The best shape of cluster for the Kondo lattice model on the simple cubic lattice at n = 3/5

Spin-½ electrons move on an infinite three-dimensional lattice. Each site i also has a localized spin ½, labelled i′. The bond vectors, in the lattice basis, are (1,0,0), (0,1,0), (0,0,1). Each site has six bonds.

  H = −Σ_bonds t T_ij + Σ_sites J_K S_i·S_i′,

with T_ij = Σ_σ (c†_iσ c_jσ + h.c.), n_i = n_i↑ + n_i↓ and S_i the spin at i. Here t = 1 and J_K = 0.5. There are n = 3/5 electrons per site, and e is the ground-state energy per site.

Which of these clusters of five sites gives the highest lower bound on e? Sites are named by position, so 100 is the site at (1,0,0).
  (a) 000 001 002 011 111
  (b) 000 001 010 101 110
  (c) 001 010 011 012 021
  (d) 000 001 010 011 100

Bounds are rounded outwards (lower ones down, upper ones up). Gaps come from the printed numbers.

Averaging a ground state over the lattice's symmetries keeps its energy and gives equivalent terms equal means. So if a cluster operator h has the same total coefficient, for each type of term, as one cell of H − μ Σ n_i, then e − 0.6μ = ⟨h⟩, which is at least the lowest level λ of h over all sectors of particle number and Sᶻ. Each bound has its own best μ, and a cluster's means refer to a mixture of the lowest states of h with the right density. A cell has three bonds, so with the sites numbered as listed, equal weights are:
cluster | bonds | shape | weight of a bond | of a site
(a) | 12 23 24 45 | tree | 3/4 | 1/5
(b) | 12 13 24 35 | path | 3/4 | 1/5
(c) | 13 23 34 35 | star | 3/4 | 1/5
(d) | 12 13 15 24 34 | 4-ring, one dangling site | 3/5 | 1/5

Upper bounds come from trial states. Uncorrelated sites, filled at random so as to minimize just the on-site terms, have energy −0.225. A Fermi sea among frozen local spins (a net spin of 0.48 per site) gives e ≤ −1.7252. Separate rods holding 1/2 of the bonds, in matrix-product states of bond dimension 50, give e ≤ −1.2282. A gap is the distance from a lower bound to −1.7252, relative to the energy −0.225 + 1.7252 = 1.5002 gained over the uncorrelated sites.

Each bound is at its best μ. N lists the particle numbers in one optimal mixture, with uncertified probabilities.
cluster | equal weights | optimized weights | gap | N | seconds
(a) | −3.3885 | −3.0537 | 89% | 2 (0.156), 3 (0.707), 4 (0.122), 5 (0.009), 6 (0.006) | 4
(b) | −3.3897 | −3.2358 | 101% | 2 (0.02), 3 (0.96), 4 (0.02) | 2
(c) | −3.0773 | −2.7561 | 69% | 2 (0.534), 3 (0.228), 4 (0.083), 5 (0.078), 6 (0.034), 7 (0.024), 8 (0.019) | 2
(d) | −3.0055 | −2.8783 | 77% | 3 | 2

Cluster (c) is best after optimization, while with equal weights (d) is best. More bonds do not settle it: (d) has 5, against 4 in (c). Reweighting helps (a) most, by 0.3348.

The weights of (b), at μ = −3.73, round to
  h = −1.96(T_12 + T_13)/2 − 1.04(T_24 + T_35)/2 + 0.5 S_1·S_1′ + 1.27 n_1 + 1.88(n_2 + n_3)/2 + 0.58(n_4 + n_5)/2.
With 0, 1, 2, … electrons the lowest levels are about 0.00, −0.62, −1.000, −0.998, −0.996, −0.63, −0.12, 1.11, 2.34, 4.70, 7.46. The proved minimum gives e ≥ −0.9996 − 3.73 × 0.6 = −3.2376. A separate certificate, not shown, has less rounded coefficients, and its own minimum over all particle numbers gives −3.2358.

The weights of (d), at μ = −1.5, round to
  h = −1.47(T_12 + T_13)/2 − 0.63 T_15 − 0.9(T_24 + T_34)/2 + 0.16 S_1·S_1′ + 0.3(S_2·S_2′ + S_3·S_3′)/2 + 0.03 S_4·S_4′ + 0.01 S_5·S_5′ + 0.87 n_1 + 0.17(n_2 + n_3)/2 + 0.19 n_4 + 0.27 n_5.
The levels are about 0.00, −1.03, −1.951, −1.978, −1.979, −1.958, −1.80, −1.26, −0.68, 1.09, 3.00. The proved minimum gives e ≥ −1.9789 − 1.5 × 0.6 = −2.8789. A separate certificate with less rounded coefficients gives −2.8783.

For (c), at μ = −1.32, h is the sum over rows of the coefficient times the average of the operators.
operators | equal share | mean at equal shares (uncertified) | optimized coefficient, rounded
S_i·S_i′, total 0.5:
  S_1·S_1′, S_2·S_2′, S_4·S_4′, S_5·S_5′ | 4/5 | −0.20 | 0
  S_3·S_3′ | 1/5 | −0.01 | 0.5
n_i, total 1.32:
  n_1, n_2, n_4, n_5 | 4/5 | 0.50 | 0
  n_3 | 1/5 | 1.00 | 1.32
The terms that leave no choice add −3(T_13 + T_23 + T_34 + T_35)/4.
The levels are about 0.00, −1.10, −1.964, −1.964, −1.964, −1.964, −1.964, −1.964, −1.964, 0.07, 2.64. The proved minimum gives e ≥ −1.9641 − 1.32 × 0.6 = −2.7561. Equal weights let ⟨n_3⟩ exceed ⟨n_1⟩ by 0.50, and the optimum brings both to about 0.60.

The gap 1.0309 of (c) splits among the terms of H by the difference of their uncertified means:
term | coefficient per site | mean in the bound | in the best trial state | part of the gap
T_ij | −3 | 0.9142 | 0.5734 | 1.022
S_i·S_i′ | 0.5 | −0.0270 | −0.0100 | 0.009

Two shapes can share H, each adding its own λ. Pairing (c) with (d) gains nothing at this precision. No other pair was tried.

Result: −2.7561 ≤ e ≤ −1.7252, a gap of 69%. The lower bound comes from cluster (c), as worked above.

With J_K set to zero, the optimized bounds become (a) −3.0457, (b) −3.2239, (c) −2.7496 and (d) −2.8433, so the lead is unchanged.